The saturation field of the spin-½ Heisenberg three-leg triangular strip

Each cell n ∈ ℤ has spins aₙ, bₙ and cₙ of length ½ (ħ = 1), and

H = H₀ − h Sᶻ_total, with H₀ = Σₙ [−aₙ·aₙ₊₁ − bₙ·bₙ₊₁ − cₙ·cₙ₊₁ + 1.5 (aₙ·bₙ + bₙ·cₙ + bₙ·aₙ₊₁ + cₙ·bₙ₊₁)].

Bracket h_sat, the least h at which the polarized state is a ground state.

Upper bounds are rounded up.

The polarized state has ⟨H₀⟩ = −3 × 1/4 + 4 × 1.5 × 1/4 = 0.75 per cell. A magnon (one spin lowered by a step) of momentum k costs an eigenvalue of h + T, where the Hermitian matrix T has

T_aa = −0.5 − cos k, T_bb = −2 − cos k, T_cc = −0.5 − cos k, T_ab = 0.75 (1 + e^(−ik)), T_ac = 0, T_bc = 0.75 (1 + e^(−ik)).

With u = cos k, det(h + T) = (h − u − 0.5)(h² − 2uh − 2.5h + u² + 0.25u − 1.25). This is h(h − 4.5)(h − 1.5) at k = 0 and (h − 1)(h + 0.5)² at k = π. Over all k, the largest root in h occurs at k = 0. Below it a magnon lowers the energy, so h_sat ≥ h₁ = 4.5, where det(h + T) = −(u − 4)(u − 1)(u − 7.75).

For each spin let ν = ½ − Sᶻ and β = S⁺. Then, summing the quadratic form over sites, H = const + β†(h + T)β + V, with

V = Σₙ [−ν(aₙ)ν(aₙ₊₁) − ν(bₙ)ν(bₙ₊₁) − ν(cₙ)ν(cₙ₊₁) + 1.5 [ν(aₙ)ν(bₙ) + ν(bₙ)ν(cₙ) + ν(bₙ)ν(aₙ₊₁) + ν(cₙ)ν(bₙ₊₁)]].

At h = 4.5, with |A|² = A†A, β†(h + T)β = Σₙ [(1/2) |a⁺ₙ − a⁺ₙ₊₁|² + (1/2) |b⁺ₙ − b⁺ₙ₊₁|² + (1/2) |c⁺ₙ − c⁺ₙ₊₁|² + (3/8) |2a⁺ₙ + b⁺ₙ|² + (3/8) |b⁺ₙ + 2c⁺ₙ|² + (3/8) |b⁺ₙ + 2a⁺ₙ₊₁|² + (3/8) |2c⁺ₙ + b⁺ₙ₊₁|²]. Magnons attract through ν(aₙ)ν(aₙ₊₁), ν(bₙ)ν(bₙ₊₁) and ν(cₙ)ν(cₙ₊₁), so h₁ might not suffice.

From above, H is the sum of the translates of

K = −a₁·a₂ − b₁·b₂ − c₁·c₂ + (3/4) (a₁·b₁ + a₂·b₂ + b₁·c₁ + b₂·c₂) + (3/2) (b₁·a₂ + c₁·b₂) − h[(1/2) (aᶻ₁ + aᶻ₂ + bᶻ₁ + bᶻ₂ + cᶻ₁ + cᶻ₂)],

whose polarized state lies below all its states with 1, 2, 3 and 4 magnons beyond h ≈ 4.8174, 3.994, 2.662 and 1.997 respectively (no larger number needs more than the highest of these), so h_sat ≤ 4.818. Adding to K the best terms that cancel between translates gives 4.50001.

So 4.5 ≤ h_sat ≤ 4.50001, which is within 0.00001 of h₁. The upper bound comes from K with the best terms added, by a separate certificate that is not printed.

With coupling g on aₙ·bₙ + bₙ·cₙ + bₙ·aₙ₊₁ + cₙ·bₙ₊₁, the cluster c₁…a₄ confirms each h₁ as h_sat to 0.00001:

g | h₁ | reached at
0.375 | 1.125 | k = 0
0.75 | 2.25 | k = 0
2.25 | 6.75 | k = 0
3 | 9 | k = 0
4.5 | 13.5 | k = 0